A particle in a polyomino of 13 squares

· · · A B C · ·
· · D E F G H I
J K L · M · · ·

A to M are unit squares. Bound the lowest eigenvalue λ of the continuum −∇² in the lettered region, with ψ = 0 on its walls. Then bound the probabilities of some well-occupied squares.

Bounds, including those on probabilities, are rounded outwards (lower ones down, upper ones up). Gaps and the probabilities' ranges come from the printed bounds.

Enlarging the region lowers λ, so the enclosing 8×3 box gives λ ≥ π²(1/64 + 1/9) ≥ 1.250. Rounding it into a disc of the same area 13 also lowers it (Faber–Krahn), so λ ≥ 2.4048²π/13 ≥ 1.397. Along a wall-to-wall chord of length ℓ, the kinetic energy is at least π²/ℓ² per unit probability. Summed over the axis-parallel chords through a point, 1/ℓ² is 1/36 + 1/9 = 5/36 in F; 1/9 + 1/9 = 2/9 in B; 1/36 + 1/4 = 5/18 in D, E and G; 1/9 + 1/4 = 13/36 in A, C and L; 1/36 + 1 = 37/36 in H and I; 1/9 + 1 = 10/9 in J, K and M. So λ ≥ 5π²/36 ≥ 1.370.

The inscribed 3×2 rectangle ABCEFG gives λ ≤ 13π²/36 ≤ 3.565. A better trial state mixes the normalized ground states of three rectangles, each extended by zero: u₁ on ABCEFG (3×2, level 3.565), u₂ on DEFGHI (6×1, level 10.15) and u₃ on BFM (1×3, level 10.97). Where they overlap, (∫uᵢuⱼ, ∫∇uᵢ·∇uⱼ) is (0.492, 1.35) for u₁u₂; (0.580, 1.28) for u₁u₃; (0.357, 0.490) for u₂u₃. These are rounded to the safe side, and ψ = 20u₁ + u₂ + 2u₃ has ∫ψ² ≥ 472.508 and ∫|∇ψ|² ≤ 1638.39, so λ ≤ 3.468.

Hersch's method gives each shared edge its own number p, and adds p∫ψ² over that edge to the energy on one side and −p∫ψ² on the other, which changes nothing in total. Each square then separates into intervals with these Robin coefficients at their ends (∞ at walls), and λ is at least the lowest square's level. The table gives each interval's two coefficients and its ground state, with rounded constants and coordinates measured within the square, and adds up the exact levels, each rounded down.

square | x ends: ground state | y ends: ground state | level ≥
A | (∞, −0.4): sin(1.26x) | (−0.5, ∞): sin(1.17(1−y)) | 1.598 + 1.358 = 2.956
B | (0.4, 0.4): cos(0.866x − 0.43) | (−0.1, ∞): sin(1.50(1−y)) | 0.749 + 2.263 = 3.012
C | (−0.4, ∞): sin(1.26(1−x)) | (−0.5, ∞): sin(1.17(1−y)) | 1.598 + 1.358 = 2.956
D | (∞, −1.6): sinh(1.43x) | (1.8, ∞): sin(2.25(1−y)) | −2.031 + 5.046 = 3.015
E | (1.6, −0.8): sinh(0.617x + 0.41) | (∞, 0.5): sin(1.84y) | −0.381 + 3.373 = 2.992
F | (0.8, 0.9): cos(1.22x − 0.58) | (2.6, 0.1): sin(1.22y + 0.44) | 1.482 + 1.477 = 2.959
G | (−0.9, 2.6): sinh(0.642(1−x) + 0.25) | (∞, 0.5): sin(1.84y) | −0.413 + 3.373 = 2.960
H | (−2.6, 2.6): exp(−2.6x) | (∞, ∞): sin(πy) | −6.760 + 9.869 = 3.109
I | (−2.6, ∞): sinh(2.57(1−x)) | (∞, ∞): sin(πy) | −6.604 + 9.869 = 3.265
J | (∞, −2.6): sinh(2.57x) | (∞, ∞): sin(πy) | −6.604 + 9.869 = 3.265
K | (2.6, −2.6): exp(2.6x) | (∞, ∞): sin(πy) | −6.760 + 9.869 = 3.109
L | (2.6, ∞): sin(2.40(1−x)) | (∞, −1.8): sinh(1.68y) | 5.744 − 2.819 = 2.925
M | (∞, ∞): sin(πx) | (∞, −2.6): sinh(2.57y) | 9.869 − 6.604 = 3.265

Hence λ ≥ 2.925, set by L. Subdividing tightens this. Each row below uses the optimal p on its grid for the lower bound, and Rayleigh–Ritz with piecewise biquadratic functions for the upper one. Graded parts grow as 1:3:5:… from both ends.

parts per side | numbers p | functions | lower | upper | gap/upper | time
1 | 14 | 29 | 2.983 | 3.219 | 7.3% | 7 ms
2 equal | 80 | 161 | 3.041 | 3.183 | 4.5% | 20 ms
4 equal | 368 | 737 | 3.100 | 3.170 | 2.2% | 0.1 s
8 equal | 1568 | 3137 | 3.132 | 3.165 | 1.0% | 0.1 s
8 graded | 1568 | 3137 | 3.147 | 3.162 | 0.47% | 0.1 s
16 graded | 6464 | 12929 | 3.1567 | 3.1609 | 0.13% | 0.7 s

The certificate's 2.925 closes 87% of the gap between Faber–Krahn's 1.397 and the upper bound 3.1609.

Add a potential ±v where the ground state has probability P. As a trial state it gives λ(±v) ≤ λ ± vP, so with λ ≤ 3.1609, Hersch's lower bounds on λ(+v) and λ(−v) confine P.

place | v | λ(+v) ≥ | λ(−v) ≥ | proved range of P | best trial state
F | 0.5 | 3.3212 | 2.9762 | 32.0% to 37.0% | 34.4%
B | 0.5 | 3.2750 | 3.0245 | 22.8% to 27.3% | 25.1%
E | 0.5 | 3.2066 | 3.0946 | 9.1% to 13.3% | 11.1%
G | 0.5 | 3.2057 | 3.0957 | 8.9% to 13.1% | 10.9%